Closing an energy window from both sides: 8 electrons in 7 orbitals of cyanamide with its N1–C–N3 angle at 100°

Cyanamide (CH₂N₂, SMILES NC#N, with its heavy atoms numbered from the left), with its N1–C–N3 angle set to 100°. Its heavy atoms lie in the xy plane. Bond lengths in Å: N1–C 1.32; C–N3 1.15. We keep 8 electrons in 7 localized RHF/6-31G orbitals, and freeze the other 14. Filled in the mean field: 1 = σ(N1–C), 2 = sp(N1), 3 = sp(C) + p(N3), 4 = πz(C–N3). Empty: 5 = π*(C–N3), 6 = πz*(C–N3), 7 = σ*(N1–C).

H = Σ h_pq E_pq + ½ Σ (pq|rs)(E_pq E_rs − δ_qr E_ps), where E_pq = a_p†a_q + b_p†b_q, and a and b annihilate up and down electrons. Our bounds are for this finite model, defined by these rounded integrals, with h_pq = h_qp, (pq|rs) = (qp|rs) = (rs|pq) and all others zero. Repulsion integrals under 15 were replaced by their mean field. All energies are in millihartree.
h11 = −4403, h22 = −3365, h33 = −3288, h44 = −3272, h55 = −3013, h66 = −3062, h77 = −3154, h12 = −122, h15 = −181, h17 = −3, h23 = 95, h25 = −77, h27 = −99, h35 = 22, h37 = 55, h46 = −227, h57 = −139
(11|11) = 752, (11|22) = 538, (11|33) = 432, (11|44) = 392, (11|55) = 398, (11|66) = 463, (11|77) = 694, (22|22) = 694, (22|33) = 290, (22|44) = 290, (22|55) = 302, (22|66) = 316, (22|77) = 531, (33|33) = 556, (33|44) = 430, (33|55) = 465, (33|66) = 491, (33|77) = 452, (44|44) = 550, (44|55) = 522, (44|66) = 510, (44|77) = 387, (55|55) = 611, (55|66) = 490, (55|77) = 389, (66|66) = 553, (66|77) = 472, (77|77) = 694
(12|12) = 43, (13|13) = 27, (15|15) = 35, (16|16) = 21, (17|17) = 161, (27|27) = 30, (34|34) = 22, (35|35) = 131, (36|36) = 45, (37|37) = 29, (45|45) = 20, (46|46) = 144, (56|56) = 20, (57|57) = 17, (67|67) = 29
(11|13) = 29, (11|15) = 86, (11|17) = 38, (11|25) = 20, (11|27) = 15, (11|35) = −32, (11|37) = −28, (11|46) = 77, (11|57) = 15, (22|12) = 30, (22|15) = 56, (22|17) = 132, (22|25) = 36, (22|46) = 25, (22|57) = 35, (33|17) = −91, (33|27) = 19, (33|35) = −80, (33|46) = 57, (33|57) = −23, (44|12) = 16, (44|13) = −27, (44|15) = −25, (44|17) = −55, (44|27) = 16, (44|35) = 61, (44|46) = −72, (44|57) = −24, (55|12) = 19, (55|13) = −36, (55|15) = −41, (55|17) = −44, (55|27) = 18, (55|35) = 87, (55|46) = −86, (55|57) = −28, (66|17) = −83, (66|27) = 17, (66|46) = 20, (66|57) = −24, (77|13) = 29, (77|15) = 76, (77|17) = 26, (77|25) = 18, (77|35) = −55, (77|37) = −22, (77|46) = 93
(12|13) = −15, (12|27) = 28, (12|35) = 17, (13|35) = −32, (13|37) = −23, (13|46) = 30, (14|67) = −16, (15|17) = 19, (15|35) = −29, (15|46) = 38, (16|36) = 17, (16|67) = −22, (17|25) = 17, (17|35) = 35, (17|46) = −35, (17|57) = 36, (34|36) = 20, (34|56) = −18, (35|46) = −103, (36|45) = −16, (36|67) = −20, (47|67) = 17

We want a narrow window on the energy E of the lowest singlet. Is the lower bound or the trial state more at fault? The variational 2-RDM (two-electron reduced density matrix) lower bound, or bootstrap, is a semidefinite program. Its unknowns are the one- and two-body moments (expectation values), and it minimizes ⟨H⟩ under conditions that the true state meets. The moments that it finds, the minimizer, need not be those of any state. They can be taken real, and averaged over spin rotations and the changes of orbitals' signs that leave H unchanged. We start with the sum rules ⟨N⟩ = 8, ⟨E_pq N⟩ = 8⟨E_pq⟩ and ⟨S²⟩ = 0, and with ⟨O†O⟩ ≥ 0 for every O that removes two electrons (the P condition), adds two (Q) or moves one (G). At each step we try further conditions, going on to larger ones, up to a limit, if none gains much. We shortlist them by their results, and from that list keep the cheapest that gains at least half as much as the best. We then try some larger trial states, and take the smallest that would gain more than that condition did. As if full CI were out of reach, we allow at most 416 coefficients.

For orbital 1, say, α1 = a1†a1, β1 = b1†b1, α1′ = 1 − α1, n1 = E11, m1 = 2 − n1, S1 is its spin, and z1, s1 and d1 project on zero, single and double occupation. A configuration lists the number of electrons in each orbital. The upper bound comes from a cheap configuration-interaction (CI) trial state, here CI in the configurations 2222000, 2211110, 2220020, 2202200, 0222002, 1221110, 1212101, 2202020 and 1221011, at −16877.773. Its main configurations, with their weights rounded down, are 2222000 94.5%, 2211110 2.3%, 2220020 1.1%, 2202200 1.1%, 0222002 0.35%, 2202020 0.27%. We start from the minimizer's likeliest configuration, and add others, now and later, in order of their gains in perturbation theory. Numbers are computed in floating point unless they are called proved. Proved bounds are rounded outwards. Unproved energies and gains can be off by 1 in their last digit, as we round them so that they add up. Working uses the printed numbers, an expectation value given without working uses the unrounded moments, and a 0 may be a small number rounded.

Step 1. P, Q and G give −16918.538, which leaves a gap of 40.765. We show a few of the moments, rounded, in units of 10⁻⁴. We mostly pick ones that differ a lot from the trial state's, or that a test below depends on.
moment | meaning | trial state | minimizer
d6 | πz*(C–N3) doubly occupied | 139 | 237
m3 | holes in orbital 3 | 517 | 1799
n5 | electrons in π*(C–N3) | 480 | 1958
m3n6 | holes in orbital 3 times electrons in πz*(C–N3) | 345 | 843
m4n6 | holes in πz(C–N3) times electrons in πz*(C–N3) | 701 | 1423
S4·S6 | spin correlation of πz(C–N3) and πz*(C–N3) | −155 | −385
E64 | an electron from πz(C–N3) to πz*(C–N3) | 0 | 1736
Against the trial state, the minimizer changes the terms of H that move no electrons by +99.82. Among the others, it saves most on moving an electron from πz(C–N3) to πz*(C–N3) (−29.18), then an electron from orbital 3 to π*(C–N3) (−26.03), then a pair from orbital 3 to π*(C–N3) (−22.30).
With K = n5 + n6 + n7 electrons excited, ⟨K(K − 1)⟩/⟨K⟩ would be 1 for double excitations alone. It is 1.00 in the trial state and 1.18 in the minimizer, whose excitations come in larger bunches.

Erdahl's T1 condition is ⟨O†O + OO†⟩ ≥ 0 for any sum O of products of three annihilators. The three-body terms cancel. T2 is like T1, but for products of a creator followed by two annihilators. The negative eigenvalues of the whole T1 matrix, over spin orbitals, add up to −2103 in those units, with most weight on products of the orbitals 346 (10%), 356 (9%), 157 (6%) and 345 (6%). Those of T2 add up to −11134, led by 3†36 (3%), 4†35 (3%), 6†35 (3%) and 6†46 (3%).

To find the numbered tests, we scan thousands of simple inequalities at the minimizer, and pick a few that it breaks, favouring short ones with a large estimated gain.

(1) W = 8 S4·S6 + 5 S5·S6 vanishes unless πz*(C–N3) has an unpaired electron. If only orbital 4 has one too, W ≥ −6, and if only 5 has, W ≥ −15/4. If both have, W is 13/4 in the quartet and −27/4 or ¼ in the doublets. So W ≥ −(27/4) s6.
⟨(27/4) s6 + 8 S4·S6 + 5 S5·S6⟩ = (27/4)(576) + 8(−385) + 5(−211) = −247, which is impossible. The trial state gives 24.

(2) An odd number of electrons in orbital 3, πz(C–N3) and πz*(C–N3) leaves a net spin. With Y = m3 + m4 − n6 − 1 and T = S3 + S4 + S6, Y + 2Tz is odd, so its square is at least 1, and averaging over rotations gives 3Y² + 4T² ≥ 3.
⟨Y²⟩ = ⟨1 − m3 − m4 + 3 n6 + 2 z3 + 2 z4 + 2 d6 + 2 m3m4 − 2 m3n6 − 2 m4n6⟩ = 10000 − 1799 − 1033 + 3(1049) + 2(487) + 2(194) + 2(237) + 2(721) − 2(843) − 2(1423) = 9061
⟨T²⟩ = ⟨¾ s3 + ¾ s4 + ¾ s6 + 2 S3·S4 + 2 S3·S6 + 2 S4·S6⟩ = ¾(824) + ¾(644) + ¾(576) + 2(−202) + 2(138) + 2(−385) = 635
⟨3Y² + 4T² − 3⟩ = 3(9061) + 4(635) − 30000 = −277, which is impossible. The trial state gives 0.9.

T2′ extends T2 by letting each of its two squares add its own single annihilators, on any of the same orbitals, to O. Braces limit O to some orbitals. Three sets in braces give the orbitals for each of O's three factors. We can ask that a few orbitals have a positive reduced density matrix, with only the electron numbers and spins that the other orbitals can complete. Its higher moments are new unknowns, shared with any other condition on those orbitals.
A condition's cost is its number of Lagrange multipliers: one for an equation or inequality, and r(r + 1)/2 for each spin block with r rows, which makes 3724 for P, Q and G. Its least eigenvalue is that of its matrix at the current minimizer, in the moments' units, with a row for each distinct product of operators. Its gain is the rise in the bound when we add it and solve again. A density matrix has a row for each allowed state. Higher moments are chosen to make the least eigenvalue as large as possible, even where kept conditions share them.
To search for good orbitals for a type of condition, we estimate the gains of many choices, solve with up to three of the most promising, and list the best. Other candidates may just take the orbitals of a numbered test. In all we solve with 13 conditions, and list 6.
condition | cost | least eigenvalue | gain
(2) for every choice of orbitals | 35 | – | 0.113
T2′ on {1,5} | 81 | −4.5 | 0.015
density matrix of {4,5,6} | 105 | −2.9 | 0.699
density matrix of {3,4,6} | 105 | −5.4 | 0.753
T2 on {2,3,5}†{2,3}{4,6} | 378 | −62 | 0.775
T1 on {5,6}{3,4,5}{3,4,5,7} | 396 | −87 | 1.470
We keep the density matrix of {3,4,6}, and the gap falls to 40.012.

We can also lower the upper bound. The trial state has 13 coefficients, one for each spin-adapted configuration, and we try some with more.
trial state | coefficients | fall in energy
the same CI with 2212100, 2201210, 2200220 and 2221010 added | 17 | 15.213
the same CI with 2212100, 2201210, 2200220, 2221010, 1212200, 0222101, 2220200 and 1122101 added | 22 | 18.141
CI with a fixed number of electrons in each group of orbitals (2 in {1,7}, 2 in {2}, 2 in {3,5}, 2 in {4,6}) | 37 | 14.102
CISD (up to two electrons moved from 2222000) | 91 | 19.077
We move to the same CI with 2212100, 2201210, 2200220 and 2221010 added, at −16892.986, and the gap falls to 24.799.

Step 2.
moment | meaning | trial state | minimizer
m3 | holes in orbital 3 | 1131 | 1782
n5 | electrons in π*(C–N3) | 1099 | 1939
z1 | σ(N1–C) empty | 33 | 76
m1n7 | holes in σ(N1–C) times electrons in σ*(N1–C) | 143 | 297
E32 | an electron from sp(N1) to orbital 3 | 0 | −509
⟨K(K − 1)⟩/⟨K⟩ is 1.15, against 0.93 in the trial state.

The negative eigenvalues of T1 add up to −1962, led by 356 (8%), 346 (7%), 345 (7%) and 167 (7%). Those of T2 add up to −10055, led by 6†35 (3%), 3†36 (3%), 3†35 (2%) and 6†17 (2%).

(3) This tests the amplitude for moving an electron from σ(N1–C) to orbital 3 with the T2 operators u = b1†a1a5, v = b1†a3a5 and w = b5†a1a7, writing (u,v) for ⟨u†v + vu†⟩.
(u,u) = ⟨α1β1′α5 + α1′β1α5′⟩ = ⟨½ m1 − z1 + ⅔ S1·S5⟩ = ½(184) − 76 + ⅔(−24) = 0
(v,v) = ⟨β1′α3α5 + β1α3′α5′⟩ = ⟨½ m3 − ¼ m1m3 + ¼ m1n5 − ¼ m3n5 + ⅓ S1·S3 + ⅓ S1·S5 + ⅓ S3·S5⟩ = ½(1782) − ¼(140) + ¼(143) − ¼(2625) + ⅓(−2) + ⅓(−24) + ⅓(−508) = 57.5
(w,w) = ⟨α1β5′α7 + α1′β5α7′⟩ = ⟨½ n7 + ¼ m1n5 − ¼ m1n7 − ¼ n5n7 + ⅓ S1·S5 + ⅓ S1·S7 + ⅓ S5·S7⟩ = ½(207) + ¼(143) − ¼(297) − ¼(129) + ⅓(−24) + ⅓(−9) + ⅓(−19) ≈ 15.4
(u,v) = ⟨−a3†a1 + a3†a1β1′ + a3†a1α5⟩ = ⟨−½ E31 + ½ E31m1 + ⅙ E31n5 − ⅙ E51E35⟩ = −½(157) + ½(−5) + ⅙(325) − ⅙(−351) ≈ 32
(u,w) = ⟨−a5†b5†b1a7⟩ = ⟨−½ E51E57⟩ = −½(31) = −15.5
(v,w) = 0
For O = 3u − v + w, (O,O) = 9(0) + 57.5 + 15.4 − 6(32) + 6(−15.5) − 2(0) ≈ −212, which is impossible. The trial state gives 90.

(4) An odd number of electrons in σ(N1–C), π*(C–N3) and σ*(N1–C) leaves a net spin. With Y = m1 − n5 − n7 + 1 and T = S1 + S5 + S7, Y + 2Tz is odd, so 3Y² + 4T² ≥ 3.
⟨Y²⟩ = ⟨1 + 3 m1 − n5 − n7 + 2 z1 + 2 d5 + 2 d7 − 2 m1n5 − 2 m1n7 + 2 n5n7⟩ = 10000 + 3(184) − 1939 − 207 + 2(76) + 2(497) + 2(77) − 2(143) − 2(297) + 2(129) = 9084
⟨T²⟩ = ⟨¾ s1 + ¾ s5 + ¾ s7 + 2 S1·S5 + 2 S1·S7 + 2 S5·S7⟩ = ¾(33) + ¾(945) + ¾(53) + 2(−24) + 2(−9) + 2(−19) ≈ 669
⟨3Y² + 4T² − 3⟩ = 3(9084) + 4(669) − 30000 = −72, which is impossible. The trial state gives 1.8.

Doublet or quartet limits O to that spin.
We solve with 15 conditions, and list 7.
condition | cost | least eigenvalue | gain
(4) for every choice of orbitals | 35 | – | 0.025
density matrix of {1,5,7} | 105 | −1.9 | 0.536
T2 on {1,5}†{1,3}{5,7} | 172 | −22 | 0.260
quartet T1 on {1,3,4,5,6,7} | 210 | −20 | 0.654
T1 on {5,6}{3,4,5}{3,4,5,7} | 396 | −59 | 0.825
quartet T2 on {1,3,4,5,6,7}†{1,5,7}{3,5,7} | 666 | −32 | 1.707
T2 on {1,5,7}†{4,6}{1,5,7} | 837 | −38 | 1.001
We keep quartet T2 on {1,3,4,5,6,7}†{1,5,7}{3,5,7}, and the gap falls to 23.092.

trial state | coefficients | fall in energy
the same CI with 1212200, 0222101, 2122100 and 2220200 added | 21 | 3.143
the same CI with 1212200, 0222101, 2122100, 2220200, 2202101, 1122101, 2112200 and 0211112 added | 27 | 5.470
CI with no singly occupied orbital (DOCI) | 35 | −38.741
multireference CISD (up to two electrons moved from 2222000, 2211110 or 2202200) | 275 | 12.553
We move to the same CI with 1212200, 0222101, 2122100 and 2220200 added, at −16896.129, and the gap falls to 19.949.

Step 3.
moment | meaning | trial state | minimizer
m3 | holes in orbital 3 | 1186 | 1782
n5 | electrons in π*(C–N3) | 1204 | 1948
m3m4 | holes in orbital 3 times holes in πz(C–N3) | 434 | 666
m4n6 | holes in πz(C–N3) times electrons in πz*(C–N3) | 1016 | 1385
E53 | an electron from orbital 3 to π*(C–N3) | 1893 | 2144
Against the trial state, the minimizer changes the terms of H that move no electrons by +54.61. Among the others, it saves most on moving an electron from orbital 3 to π*(C–N3) (−10.93), then an electron from πz(C–N3) to πz*(C–N3) (−10.37), then an electron from sp(N1) to orbital 3 (−9.95).
⟨K(K − 1)⟩/⟨K⟩ is 1.14, against 0.91 in the trial state.

The negative eigenvalues of T1 add up to −1531, led by 356 (9%), 346 (8%), 345 (8%) and 456 (7%). Those of T2 add up to −8532, led by 3†36 (3%), 3†35 (3%), 4†35 (3%) and 5†35 (3%).

(5) This tests the amplitude for moving two electrons from orbital 3 and π*(C–N3) to πz(C–N3) and πz*(C–N3) with the T2 operators u = b3†a4a6, v = b6†a5a6 and w = b6†a1a4.
(u,u) = ⟨β3′α4α6 + β3α4′α6′⟩ = ⟨½ m4 − ¼ m3m4 + ¼ m3n6 − ¼ m4n6 + ⅓ S3·S4 + ⅓ S3·S6 + ⅓ S4·S6⟩ = 34
(v,v) = ⟨α5α6β6′ + α5′α6′β6⟩ = ⟨½ n6 − d6 + ⅔ S5·S6⟩ = 167
(w,w) = ⟨α1α4β6′ + α1′α4′β6⟩ = ⟨1 − ½ m1 − ½ m4 − ½ n6 + ¼ m1m4 + ¼ m1n6 + ¼ m4n6 + ⅓ S1·S4 + ⅓ S1·S6 + ⅓ S4·S6⟩ = 9175
(u,v) = ⟨−a4†b6†b3a5⟩ = ⟨−⅙ E43E65 − ⅓ E63E45⟩ = −71
(u,w) = ⟨a6†b6†b3a1⟩ = ⟨½ E61E63⟩ = −296
(v,w) = ⟨a5†a6†a4a1⟩ = ⟨⅙ E51E64 − ⅙ E61E54⟩ = −227
For O = 20u + 9v + w, (O,O) = 400(34) + 81(167) + 9175 + 360(−71) + 40(−296) + 18(−227) = −5184, which is impossible. The trial state gives 12814. Mixing in 5184/17998 ≈ 29% of the trial state would repair it, so alone it can close at most that much of the gap.

We solve with 13 conditions, and list 6.
condition | cost | least eigenvalue | gain
(5) alone | 1 | – | 0.065
T2′ on {1,2} | 81 | 8.7 | 0.000
T2 on {1,5,7}†{4,6}{1,5,7} | 837 | −18 | 0.220
density matrix of {3,4,5,6} | 902 | −2.4 | 1.475
T2 on {1,4,6}†{3,4,5}{4,5,6} | 1074 | −55 | 0.675
T1 on {1,4,6}{3,5,6}{4,5,7} | 1099 | −72 | 1.940
We keep the density matrix of {3,4,5,6}, and the gap falls to 18.474.

trial state | coefficients | fall in energy
the same CI with 2112200 and 2121110 added | 24 | 1.635
the same CI with 2112200, 2121110, 2202101 and 0211112 added | 27 | 2.868
the same CI with 2112200, 2121110, 2202101, 0211112, 2212001, 2210120, 0222200 and 2211011 added | 32 | 4.941
CISD (up to two electrons moved from 2222000) | 91 | 0.721
We move to the same CI with 2112200 and 2121110 added, at −16897.764, and the gap falls to 16.839.

Step 4.
moment | meaning | trial state | minimizer
m2 | holes in sp(N1) | 53 | 223
m3 | holes in orbital 3 | 1264 | 1774
n5 | electrons in π*(C–N3) | 1317 | 1922
E53 | an electron from orbital 3 to π*(C–N3) | 1928 | 2163
E75 | an electron from π*(C–N3) to σ*(N1–C) | 5 | 314
⟨K(K − 1)⟩/⟨K⟩ is 1.10, against 0.90 in the trial state.

The negative eigenvalues of T1 add up to −1177, led by 346 (8%), 167 (6%), 157 (6%) and 137 (5%). Those of T2 add up to −6344, led by 6†17 (3%), 1†16 (2%), 6†46 (2%) and 3†46 (2%).

We solve with 9 conditions, and list 4.
condition | cost | least eigenvalue | gain
density matrix of {1,3,6,7} | 902 | −1.0 | 1.276
T1 on {1,4,6}{3,5,6}{4,5,7} | 1099 | −33 | 0.861
quartet T2 on {1,3,4,5,6}†{1,4,6,7}{3,4,6,7} | 1275 | −28 | 1.016
T1 on {3,5,6}{1,3,5,6}{1,4,5,6,7} | 1411 | −34 | 1.057
We keep the density matrix of {1,3,6,7}, and the gap falls to 15.563.

trial state | coefficients | fall in energy
the same CI with 2202101 and 2212001 added | 26 | 1.305
CI with at most two singly occupied orbitals | 245 | −27.960
CISDT (up to three electrons moved from 2222000) | 255 | 3.636
multireference CISD (up to two electrons moved from 2222000, 2211110 or 2212100) | 266 | 7.860
We move to the same CI with 2202101 and 2212001 added, at −16899.069, and the gap falls to 14.258.

Step 5.
moment | meaning | trial state | minimizer
m2 | holes in sp(N1) | 57 | 211
m3 | holes in orbital 3 | 1365 | 1752
n5 | electrons in π*(C–N3) | 1411 | 1913
E64 | an electron from πz(C–N3) to πz*(C–N3) | 1687 | 1787
E75 | an electron from π*(C–N3) to σ*(N1–C) | 108 | 317
Against the trial state, the minimizer changes the terms of H that move no electrons by +40.83. Among the others, it saves most on moving an electron from πz(C–N3) to πz*(C–N3) (−6.86), then an electron from π*(C–N3) to σ*(N1–C) (−6.54), then an electron from orbital 3 to π*(C–N3) (−6.38).
⟨K(K − 1)⟩/⟨K⟩ is 1.02, against 0.88 in the trial state.

The negative eigenvalues of T1 add up to −721, led by 356 (7%), 346 (7%), 137 (6%) and 157 (6%). Those of T2 add up to −3640, led by 6†46 (3%), 4†46 (2%), 6†17 (2%) and 3†35 (2%).

We solve with 13 conditions, and list 5.
condition | cost | least eigenvalue | gain
density matrix of {1,2,3} | 105 | 0.05 | 0.000
quartet T1 on {1,2,3,5,6,7} | 210 | −6.7 | 0.176
T1 on {3,5,6}{1,3,5,6}{1,4,5,6,7} | 1411 | −16 | 0.474
T2 on {1,3,5,7}†{4,6}{1,5,7} | 1476 | −16 | 0.228
T1 on {4,5,7}{1,3,5,6,7}{1,3,5,6,7} | 1843 | −22 | 0.705
We keep T1 on {3,5,6}{1,3,5,6}{1,4,5,6,7}, and the gap falls to 13.784.

trial state | coefficients | fall in energy
the same CI with 2210120 and 0211112 added | 29 | 1.188
the same CI with 2210120, 0211112, 0222200, 0202202, 0212102, 2022002, 1210220 and 2211011 added | 36 | 3.473
CISDT (up to three electrons moved from 2222000) | 255 | 2.331
multireference CISD (up to two electrons moved from 2222000, 2211110 or 2212100) | 266 | 6.555
We move to the same CI with 2210120 and 0211112 added, at −16900.257, and the gap falls to 12.596.

Step 6.
moment | meaning | trial state | minimizer
m2 | holes in sp(N1) | 59 | 214
m3 | holes in orbital 3 | 1410 | 1743
n5 | electrons in π*(C–N3) | 1458 | 1898
E64 | an electron from πz(C–N3) to πz*(C–N3) | 1595 | 1772
E75 | an electron from π*(C–N3) to σ*(N1–C) | 112 | 310

The negative eigenvalues of T1 add up to −533, led by 157 (6%), 267 (6%), 127 (6%) and 356 (6%). Those of T2 add up to −3099, led by 6†46 (3%), 4†17 (2%), 3†35 (2%) and 4†46 (2%).

We solve with 13 conditions, and list 5.
condition | cost | least eigenvalue | gain
T2′ on {1,2,3} | 606 | 4.6 | 0.000
quartet T2 on {1,3,4,5,6,7}†{1,5,6,7}{4,5,6,7} | 1830 | −13 | 0.252
T1 on {4,5,7}{1,3,5,6,7}{1,3,5,6,7} | 1843 | −8.9 | 0.243
T2 on {1,3,5,6,7}†{1,5}{4,5,6} | 1865 | −12 | 0.053
T1 on {2,3,5}{1,4,5,7}{1,5,6,7} | 2431 | −16 | 0.481
We keep quartet T2 on {1,3,4,5,6,7}†{1,5,6,7}{4,5,6,7}, and the gap falls to 12.344.

trial state | coefficients | fall in energy
the same CI with 0222200 and 0212102 added | 31 | 0.937
the same CI with 0222200, 0212102, 2022002 and 0202202 added | 33 | 1.666
the same CI with 0222200, 0212102, 2022002, 0202202, 1210220, 2211011, 2202002 and 1212020 added | 38 | 2.836
multireference CISD (up to two electrons moved from 2222000, 2211110 or 2212100) | 266 | 5.367
We move to the same CI with 0222200 and 0212102 added, at −16901.194, and the gap falls to 11.407.

We stop here, at our limit of six steps.

These six additions cost 5816. Leaving out each addition in turn would lose 0.000, 0.178, 0.446, 0.435, 0.345 and 0.252. So the density matrix of {3,4,6} could now be dropped. For comparison, with the last trial state, P, Q and G would leave 10.366 with all of T1 at a cost of 6958, or 6.532 with all of T2′ at a cost of 74781.

For the conditions that we kept, the Lagrange multipliers write H as a constant plus terms with nonnegative expectation values (a sum-of-squares certificate, too long to print). Rounding them and the trial state, checking in exact arithmetic and rounding the result outwards proves −16912.602 ≤ E ≤ −16901.193.
Evaluating the certificate in the trial state shows where the remaining gap is, rounded so as to add up: 0.967 in P, 2.025 in Q, 5.638 in G, 0.007 in the density matrix of {3,4,6}, 0.412 in quartet T2 on {1,3,4,5,6,7}†{1,5,7}{3,5,7}, 0.411 in the density matrix of {3,4,5,6}, 0.898 in the density matrix of {1,3,6,7}, 0.550 in T1 on {3,5,6}{1,3,5,6}{1,4,5,6,7} and 0.499 in quartet T2 on {1,3,4,5,6,7}†{1,5,6,7}{4,5,6,7}. Full CI, which is affordable here, gives −16906.810, so 5.616 of the gap is the trial state's own error.